Turning an unconverged T2′ solve into a rigorous bound: BeCl⁺ at 1.46 Å (singlet), in 6-31G**

BeCl⁺, with its nuclei 1.46 Å apart along z. We keep 8 electrons in 26 localized RHF/6-31G** orbitals, and freeze 12 core electrons. Filled in Hartree–Fock: 1 = σ(Be–Cl), 2 = πx(Be–Cl), 3 = πy(Be–Cl), 4 = sp(Cl). Empty: 5 = sp(Be), 6 = σ*(Be–Cl), 7 = πx*(Be–Cl), 8 = πy*(Be–Cl). Outer (empty, and beyond the valence shells): 9–17 = s, px, py, pz, dxy, dyz, dz², dxz, dx²−y² on Be; 18–26 = s, px, py, pz, dxy, dyz, dz², dxz, dx²−y² on Cl.

H is the Hamiltonian in these orbitals, defined by its integrals rounded to doubles, and E₀ is its lowest singlet energy, in this finite basis and not the continuum. Energies are in millihartree, measured from the Hartree–Fock energy, rounded to −473.77855 hartree. Hartree–Fock means the solution that our iterations reach, which need not be the lowest. Bounds are proved, rounding errors included, and other numbers are only computed. The bounds are rounded outwards, and the windows between them come from the printed numbers. A solve can stop short of its optimum, usually by under 0.1 millihartree, so two solves of the same program can differ slightly.

A lower bound L comes from a semidefinite program that writes H − L as a sum of squares, plus terms that vanish at this electron number and spin. The P, Q and G conditions supply the squares O†O in which O is a sum of terms a_p a_q (P), of terms a†_p a†_q (Q), or of terms a†_p a_q and a constant (G). The T2′ condition supplies (C + u)†(C + u) + (C + v)(C + v)†, whose three-body parts cancel. Here C is a sum of cubic terms a†_p a_q a_r, and u and v are sums of single annihilators. We use the doublet part of T2′, in which C has spin ½ and is a sum of terms E_pq a_r, where E_pq = a†_p↑ a_q↑ + a†_p↓ a_q↓. The dual program minimizes the energy over one- and two-electron density matrices that give the vanishing terms a zero mean and no allowed square a negative one. No real state need have these relaxed density matrices.

An upper bound comes from a trial state, for which we try two or more choices of orbitals and starting point, suggested by a rough solve with T2′, and keep the most promising. Apart from the bound, we compute the state's second-order perturbation correction, from a random sample of its terms if there are too many to sum.

A selected-CI trial state of about 1 million determinants in natural orbitals gives E₀ ≤ −168.9, and second-order perturbation theory would lower its energy by 0.01. P, Q and G give E₀ ≥ −207.9, so the window between the bounds is 39.0 wide.

An iterative solver never satisfies the identity exactly. Any coefficients prove some bound. Subtract the Q, G and T2′ squares and the vanishing terms from H, choosing the latter so that no one-electron part is left. What remains is a constant c plus a sum over pairs of electrons of one two-electron operator K, which in an exact certificate would be the Gram matrix of the P squares. Each pair contributes at least K's lowest eigenvalue λ for its spin. A singlet of N = 8 electrons has N(N + 2)/8 = 10 singlet pairs and 3N(N − 2)/8 = 18 triplet pairs. So E₀ ≥ c + 10 λ(singlet) + 18 λ(triplet). In the tables we round c and each λ down, and work out that bound from them.

We add T2′, and solve with an augmented Lagrangian method that works on the squares' coefficients directly. It penalizes the identity's squared error, its Lagrange multipliers are the density matrices, and each step is one quasi-Newton update. We stop after various numbers of steps. The energy of the density matrices is no bound, as they aren't yet feasible or optimal.
steps | energy of the density matrices | c | λ(singlet) | λ(triplet) | E₀ ≥
20 | −164.5 | −458.60 | −44.2 | −14.9 | −1168.8
45 | −170.1 | −194.10 | −8.01 | −2.59 | −320.9
75 | −171.9 | −174.56 | −8.52 | −1.11 | −279.8
115 | −171.1 | −162.38 | −4.37 | −1.25 | −228.6
165 | −170.3 | −172.54 | −3.49 | −0.841 | −222.6
225 | −170.2 | −167.55 | −4.89 | −0.317 | −222.2
380 | −169.9 | −170.15 | −0.484 | −0.0418 | −175.8

Look at step 75, where the eigenvalues cost about 10·8.52 + 18·1.11 = 105.2. That assumes that every pair sits in K's lowest eigenvector. Here are its three lowest for each spin, with their largest components on pairs of orbitals, and the number of pairs that the trial state has in each.
spin | eigenvalue | largest components | pairs in the trial state
singlet | −8.52 | 0.52 (11,5) − 0.40 (14,5) + 0.26 (15,11) | 0.000
singlet | −6.51 | 0.47 (16,5) + 0.41 (7,5) − 0.27 (25,5) | 0.000
singlet | −4.58 | 0.53 (18,5) + 0.31 (9,5) − 0.27 (20,11) | 0.001
triplet | −1.11 | 0.90 (5,4) + 0.21 (12,4) + 0.17 (15,4) | 0.004
triplet | −0.905 | 0.81 (5,2) + 0.20 (7,4) + 0.17 (24,10) | 0.031
triplet | −0.673 | 0.35 (16,9) − 0.32 (25,5) + 0.29 (10,9) | 0.005

One remedy bounds the remainder with P, Q and G in place of P alone. We hold that step's T2′ squares fixed, multiply their sum by a factor θ, and solve the cheaper program for the other squares. Taking θ below 1 leaves a share of H to absorb the error. For an exact certificate it would cost at most (1 − θ) times the gain of T2′ over P, Q and G.
θ | E₀ ≥ | window
1 | −176.2 | 7.3
0.99 | −173.5 | 4.6
0.97 | −171.5 | 2.6
0.95 | −171.9 | 3.0
0.9 | −173.5 | 4.6

Another remedy repairs the identity. From step 75 we stop optimizing the bound, and only minimize the identity's squared error over the coefficients of all the squares.
repair steps | c | λ(singlet) | λ(triplet) | E₀ ≥
2 | −172.86 | −4.22 | −0.626 | −226.4
5 | −170.94 | −1.34 | −0.318 | −190.1
10 | −170.39 | −0.209 | −0.0307 | −173.1
20 | −170.41 | −0.0037 | −0.0010 | −170.5
40 | −170.40 | −0.0001 | −0.0001 | −170.5

Such a direct repair can cost the bound more than it needs to. A gradual one first goes on optimizing with the density matrices held fixed, while it raises the penalty on the error in three stages of 40 steps. Here are both, from each stop. From the 30th repair step on we check the bound now and then, until the error is negligible or we reach 300 steps, and give the best.
steps | E₀ ≥, after a direct repair | after a gradual one
20 | −184.6 | −171.1
45 | −171.1 | −170.4
75 | −170.4 | −170.2
115 | −170.2 | −170.1
165 | −170.1 | −170.0
225 | −170.0 | −170.0
380 | −170.0 | −170.0
A converged solve gives E₀ ≥ −170.0, a window of 1.1.